The equation of state of the Hubbard model on the square lattice of columnar dimers

Spin-½ electrons move on an infinite two-dimensional lattice with sites A and B in each cell. Each cell's bonds, with the far end's cell offset in brackets, are of three types:
  α (dimers): A–B, with t = 1
  β (between dimers): B–A(1,0), with t = 0.8
  γ (between dimers): A–A(0,1), B–B(0,1), with t = 0.8
Each site has four bonds.

  H = −Σ_bonds t T_ij + Σ_sites U d_i,

with T_ij = Σ_σ (c†_iσ c_jσ + h.c.), n_i = n_i↑ + n_i↓ and d_i = n_i↑ n_i↓. Here U = 2. Let e(n) be the ground-state energy per site at n electrons per site. What do bounds on it prove about the chemical potential, the charge gap at n = 1 and phase separation?

Bounds are rounded outwards (lower ones down, upper ones up), and the lines' intercepts down; a tiny safety margin can shift even round values. Percentages come from the printed numbers.

Lower bounds come from Anderson's argument. In a symmetry-averaged state equivalent terms have equal means, so one cell of H − μ Σ n_i has the same mean as any cluster operator h with the same total coefficient for each type of term. That mean is at least the lowest level of h over all particle numbers. All sites are equivalent. The coefficients are optimized on the sites A00 B00 B01 A10, and then on B01 A10 B10 A11 B11 A12 B12 A21, there with T_ij and S_i·S_j allowed on further pairs (S_i the spin at i), in 4 s a point. Sites are named by position, so B10 is site B of cell (1,0). Upper bounds are from mean-field states or strips in matrix-product states of bond dimension up to 64. The gap between the two is given relative to the energy that the upper bound gains over uncorrelated sites, filled at random so as to minimize just the on-site terms.

At n = 1, with sites numbered from 1 as listed, the coefficients on four sites, at μ = 1, round to
  h = −T_12 − 0.8 T_24 − 1.6 T_23 + 4 d_2 − 2 n_2.
With 0, 1, 2, … electrons the lowest levels are about 0.00, −3.28, −5.219, −5.219, −5.219, −5.219, −5.219, −3.28, 0.00. The proved minimum gives e ≥ [−5.2191 + 1 × 2]/2 ≥ −1.610.

The table's other lower bounds, including all those on 8 sites, come from separate certificates that are not shown. Unless stated otherwise, what follows uses the better lower bound in each row. Each certificate holds at every density, as a line of slope μ below e(n).
n | lower bound, 4 sites | lower bound, 8 sites | upper bound | uncorrelated sites | gap | the better bound's line
1/4 | −0.851 | −0.826 | −0.664 | 0 | 24% | −0.251 − 2.302n
1/2 | −1.594 | −1.193 | −0.997 | 0 | 20% | −0.621 − 1.144n
3/4 | −1.743 | −1.362 | −1.051 | 0 | 30% | −1.32 − 0.056n
1 | −1.610 | −1.257 | −0.915 | 0 | 37% | −2.331 + 1.074n
5/4 | −1.243 | −0.862 | −0.551 | 0.500 | 30% | −3.396 + 2.027n
Exactly, e(0) = 0 and e(2) = 2.

Since e is convex, its slopes on either side of n lie between those of any chords to a lower and a higher density. The best chords give:
  n = 1/4: μ ≥ (−0.826 − 0)/0.25 ≥ −3.31 and μ ≤ (−0.997 + 0.826)/0.25 ≤ −0.68
  n = 1/2: μ ≥ (−1.193 + 0.664)/0.25 ≥ −2.12 and μ ≤ (−0.915 + 1.193)/0.5 ≤ 0.56
  n = 3/4: μ ≥ (−1.362 + 0.664)/0.5 ≥ −1.40 and μ ≤ (−0.551 + 1.362)/0.5 ≤ 1.63
  n = 1: μ ≥ (−1.257 + 0.997)/0.5 ≥ −0.52 and μ ≤ (−0.551 + 1.257)/0.25 ≤ 2.83
  n = 5/4: μ ≥ (−0.862 + 1.051)/0.5 ≥ 0.37 and μ ≤ (2 + 0.862)/0.75 ≤ 3.82
The charge gap at n = 1, the jump of the slope, is at most 2.83 + 0.52 = 3.35. Chords cannot show that it is positive.

If two densities coexist, e is linear between them. That rules out these pairs, and any that enclose them:
  0 and 1/2: mixed with weights 1/2 and 1/2, they have energy at least −0.597, but e(1/4) ≤ −0.664;
  1/4 and 1: mixed with weights 2/3 and 1/3, they have energy at least −0.970, but e(1/2) ≤ −0.997;
  1 and 2: mixed with weights 3/4 and 1/4, they have energy at least −0.443, but e(5/4) ≤ −0.551.

At a given μ the density minimizes e − μn. A line a + sn and a trial value Φ of e − μn then require a + (s − μ)n ≤ Φ.
  At μ = −1.5 the state with n = 1/4 reaches −0.289, so n ≥ (−0.289 + 0.251)/(−2.302 + 1.5) ≥ 0.04 and n ≤ (−0.289 + 1.320)/(−0.056 + 1.5) ≤ 0.72.
  At μ = −0.5 the state with n = 1/2 reaches −0.747, so n ≥ (−0.747 + 0.251)/(−2.302 + 0.5) ≥ 0.27 and n ≤ (−0.747 + 2.331)/(1.074 + 0.5) ≤ 1.01.
  At μ = 0.5 the state with n = 3/4 reaches −1.426, so n ≥ (−1.426 + 0.621)/(−1.144 − 0.5) ≥ 0.48 and n ≤ (−1.426 + 3.396)/(2.027 − 0.5) ≤ 1.30.
  At μ = 1 the state with n = 1 reaches −1.915, so n ≥ (−1.915 + 0.621)/(−1.144 − 1) ≥ 0.60 and n ≤ (−1.915 + 3.396)/(2.027 − 1) ≤ 1.45.